An electron in a layer with image forces and a magnetic field: Temple and Lehmann bounds

In effective atomic units, H = −½ d²/dz² + 0.25/z + 2z² acts in the 1D continuum region 0 < z < 1, with ψ = 0 on both walls. The 1/z term is the repulsion from an image charge. A magnetic field B = 2 lies in the plane of the walls, and the momentum along them centres its parabola at z = 0. Enclose E, the lowest level.

Bounds, including intermediate ones, are rounded outwards (lower ones down, upper ones up). Gaps and percentages come from the printed numbers.

If E < ρ ≤ E₂, the second level, then (H − E)(H − ρ) ≥ 0. That gives Temple's E ≥ ⟨H⟩ − variance/(ρ − ⟨H⟩) whenever ⟨H⟩ < ρ. Since 0.25/z + 2z² ≥ 0.944, and the second level without it is at least 19.73, E₂ ≥ 20.67. Rounding down, take ρ = 20.

Put z = x and write ψ = f(x). On 0 < x < 1,
  Hf = [−2x f″ + (1 + 8x³)f]/(4x).
The measure is dx, and f needs f(0) = 0 and f(1) = 0. The first three basis functions are
  f₁ = x − x²,  Hf₁ = 5/4 − (1/4)x + 2x³ − 2x⁴
  f₂ = x² − x³,  Hf₂ = −1 + (13/4)x − (1/4)x² + 2x⁴ − 2x⁵
  f₃ = x³ − x⁴,  Hf₃ = −3x + (25/4)x² − (1/4)x³ + 2x⁵ − 2x⁶
i, j | ⟨fᵢ, fⱼ⟩ | ⟨fᵢ, Hfⱼ⟩ | ⟨Hfᵢ, Hfⱼ⟩
1, 1 | 1/30 | 347/1680 | 7577/5040
1, 2 | 1/60 | 29/280 | 14801/20160
2, 2 | 1/105 | 397/5040 | 19169/15840
1, 3 | 1/105 | 313/5040 | 74321/110880
2, 3 | 1/168 | 73/1260 | 259723/221760
3, 3 | 1/252 | 1073/22176 | 974473/720720

Alone, f₁ has ⟨H⟩ = 347/56 ≈ 6.196 and variance 6.705. Subtracting 6.705/13.80 ≈ 0.486 gives E ≥ 5.710.
The 2×2 secular equation 336ε² − 9656ε + 46931 = 0 has roots 6.1963 and 22.542 (rounded up), so E ≤ 6.1963. Lehmann's vector, which maximizes the Temple bound, is near
  f = 6f₁ + f₂ = 6x − 5x² − x³,
  Hf = 13/2 + (7/4)x − (1/4)x² + 12x³ − 10x⁴ − 2x⁵,
with ⟨H⟩ = 44137/7104 ≈ 6.213 and variance 6.905. Subtracting 6.905/13.79 ≈ 0.501 gives E ≥ 5.712.
The 3×3 secular equation ε³ − 81.5644ε² + 1653.66ε − 7285.42 ≈ 0 has roots 6.1080, 22.542 and 52.916 (rounded up), so E ≤ 6.1080. Lehmann's vector is near
  f = 10f₁ + 14f₂ − 13f₃ = 10x + 4x² − 27x³ + 13x⁴,
  Hf = −3/2 + 82x − (339/4)x² + (93/4)x³ + 8x⁴ − 54x⁵ + 26x⁶,
with ⟨H⟩ ≈ 6.11340 and variance 0.1217. Subtracting 0.1217/13.89 ≈ 0.00876 gives E ≥ 6.10464.

More polynomials close the gap, which is given relative to Δ = E₂ − E ≈ 15.0:
functions | Ritz upper | Temple with Ritz's vector | Lehmann lower | gap/Δ | seconds
1 | 6.20 | 5.71 | 5.71 | 0.033 | 0.001
2 | 6.20 | 5.70 | 5.71 | 0.033 | 0.002
3 | 6.1080 | 6.0992 | 6.1049 | 2.1e-4 | 0.003
4 | 6.1077 | 6.1025 | 6.1053 | 1.6e-4 | 0.004
6 | 6.1073884 | 6.1073787 | 6.1073842 | 2.8e-7 | 0.007
8 | 6.1073881411 | 6.1073881346 | 6.1073881387 | 1.6e-10 | 0.01

The lower bound that each floor gives, with three functions (the last is min Hψ/ψ for a polynomial with one node):
floor | ρ | Lehmann
potential's minimum | 20.67 | 6.10528
local energy | 21.1 | 6.10547
At ρ = 20, raising the lower bound from 6.1049 to 6.1073881387 closes 80% of the 3-function gap.

Local-energy bounds on the same level with ∂ψ/∂z = −σψ at z = 1:
σ | lower | upper
0 | 2.705 | 2.706
1 | 3.461 | 3.462
10 | 5.324 | 5.325
∞ (ψ = 0) | 6.107 | 6.108